Necessary and sufficient conditions for the well e^(−r) + 4r e^(−2r) to bind

In the continuum in three dimensions, H = −∇² − g v(r) (ħ = 1, mass ½), with v(r) = e^(−r) + 4r e^(−2r). For angular momenta ℓ = 0, 1, 2, 3, 4, 5 and 10, bound the coupling at which the first bound state appears.

Bounds and their coefficients are rounded outwards (lower bounds down, sufficient couplings up). The table of lower bounds and the errors come from the printed numbers.

With t = ln r and λ = ℓ + ½, a sector binds exactly when some w(t), which stands for √r times the radial function, has ∫(w′² + λ²w²) dt < g∫q w² dt, where q = r²v. Hölder's inequality and the sharp Sobolev inequality on the line then require g^p I(p) ≥ C(2λ)^(2p−1), with I(p) = ∫q^p dt and C = p^p Γ(p)²/((p − 1)^(p−1) Γ(2p)) (Glaser–Martin–Grosse–Thirring). p = 1 is Bargmann's condition.

I(1) = ∫ [r e^(−r) + 4r²e^(−2r)] dr = 1 + 1 = 2, so g ≥ λ
I(5/4) = ∫ r^(3/2) (e^(−r) + 4r e^(−2r))^(5/4) dr ≈ 1.84786, so g ≥ 1.5777λ^(6/5)
I(3/2) = ∫ r²(e^(−r) + 4r e^(−2r))^(3/2) dr ≈ 1.74809, so g ≥ 1.7598λ^(4/3)
I(2) = ∫ [r³e^(−2r) + 8r⁴e^(−3r) + 16r⁵e^(−4r)] dr = 3/8 + 64/81 + 15/32 = 4235/2592 ≈ 1.63387, so g ≥ 1.8067λ^(3/2)
I(3) = ∫ [r⁵e^(−3r) + 12r⁶e^(−4r) + 48r⁷e^(−5r) + 64r⁸e^(−6r)] dr = 40/243 + 135/256 + 48384/78125 + 560/2187 ≈ 1.56733, so g ≥ 1.6623λ^(5/3)
I(4) = ∫ [r⁷e^(−4r) + 16r⁸e^(−5r) + 96r⁹e^(−6r) + 256r¹⁰e^(−7r) + 256r¹¹e^(−8r)] dr ≈ 1.60185, so g ≥ 1.5252λ^(7/4)
I(6) = ∫ [r¹¹e^(−6r) + 24r¹²e^(−7r) + 240r¹³e^(−8r) + 1280r¹⁴e^(−9r) + 3840r¹⁵e^(−10r) + 6144r¹⁶e^(−11r) + 4096r¹⁷e^(−12r)] dr ≈ 1.82997, so g ≥ 1.3490λ^(11/6)
p → ∞ is Hardy's bound. q peaks at r ≈ 1.64, where dq/dr = −r(r − 2)e^(−r) − 4r²(2r − 3)e^(−2r) vanishes, and q ≤ 1.1857 gives g ≥ 0.84338λ².

The resulting lower bounds on g are:
ℓ | p = 1 | 5/4 | 3/2 | 2 | 3 | 4 | 6 | ∞
0 | 0.500 | 0.686 | 0.6983 | 0.638 | 0.523 | 0.453 | 0.378 | 0.210
1 | 1.50 | 2.56 | 3.02 | 3.319 | 3.267 | 3.10 | 2.83 | 1.89
2 | 2.50 | 4.73 | 5.97 | 7.14 | 7.654 | 7.580 | 7.23 | 5.27
3 | 3.50 | 7.09 | 9.35 | 11.8 | 13.41 | 13.659 | 13.41 | 10.3
4 | 4.50 | 9.59 | 13.0 | 17.2 | 20.38 | 21.20 | 21.260 | 17.0
5 | 5.50 | 12.2 | 17.0 | 23.3 | 28.4 | 30.12 | 30.714 | 25.5
10 | 10.5 | 26.5 | 40.4 | 61.4 | 83.6 | 93.4 | 100.5 | 92.9

Martin's s-wave condition is g² ∫v dr ∫r²v dr ≥ 1. Here ∫v dr = 1 + 1 = 2 and ∫r²v dr = 2 + 3/2 = 7/2 = 3.5, so g ≥ 0.377.

Any trial w gives a sufficient coupling, the left side's integral over the right's. Calogero's has a kink at r = R, and the Sobolev optimizers are smooth.
ℓ = 0: √min(r/R, R/r) with R = 1.5 gives 1/1.2411, or 0.806. √sech(ln(r/1.5)) gives (3π/8)/1.67138, or 0.7049.
ℓ = 1: min(r/R, R/r)^(3/2) with R = 1.6 gives 3/0.66113, or 4.54. sech(3 ln(r/1.6)/2) gives 4/1.18756, or 3.369.
ℓ = 2: min(r/R, R/r)^(5/2) with R = 1.6 gives 5/0.43765, or 11.43. sech²(5 ln(r/1.6)/4) gives 8/1.04222, or 7.6760.
ℓ = 3: min(r/R, R/r)^(7/2) with R = 1.6 gives 7/0.32388, or 21.7. sech³(7 ln(r/1.6)/6) gives (64/5)/0.9360834, or 13.6740.
ℓ = 4: min(r/R, R/r)^(9/2) with R = 1.6 gives 9/0.25606, or 35.2. sech⁵(9 ln(r/1.6)/10) gives (1536/77)/0.930193, or 21.446.
ℓ = 5: min(r/R, R/r)^(11/2) with R = 1.6 gives 11/0.21135, or 52.1. sech⁵(11 ln(r/1.6)/10) gives (512/21)/0.793292, or 30.7339.
ℓ = 10: min(r/R, R/r)^(21/2) with R = 1.6 gives 21/0.11222, or 188. sech⁸(21 ln(r/1.6)/16) gives (688128/12155)/0.549615, or 103.01.

A validated node count gives the true thresholds, and relative errors are measured from the middle of its interval. The table has them for the better upper bound and for the best finite p above. Its last columns share out the latter's loss, unless that is negligible, between the two inequalities, in the true state (uncertified).
ℓ | between | upper bound's error | p | its error | Hölder's share | Sobolev's
0 | 0.70312 and 0.70313 | 0.25% | 3/2 | 0.69% | 76% | 24%
1 | 3.3486 and 3.3487 | 0.61% | 2 | 0.89% | 62% | 38%
2 | 7.66794 and 7.66795 | 0.11% | 3 | 0.18% | 69% | 31%
3 | 13.66943 and 13.66944 | 0.033% | 4 | 0.076% | 74% | 26%
4 | 21.3556 and 21.3557 | 0.42% | 6 | 0.45% | 55% | 45%
5 | 30.72759 and 30.72760 | 0.021% | 6 | 0.044% | 68% | 32%
10 | 102.883 and 102.884 | 0.12% | 6 | 2.3% | 53% | 47%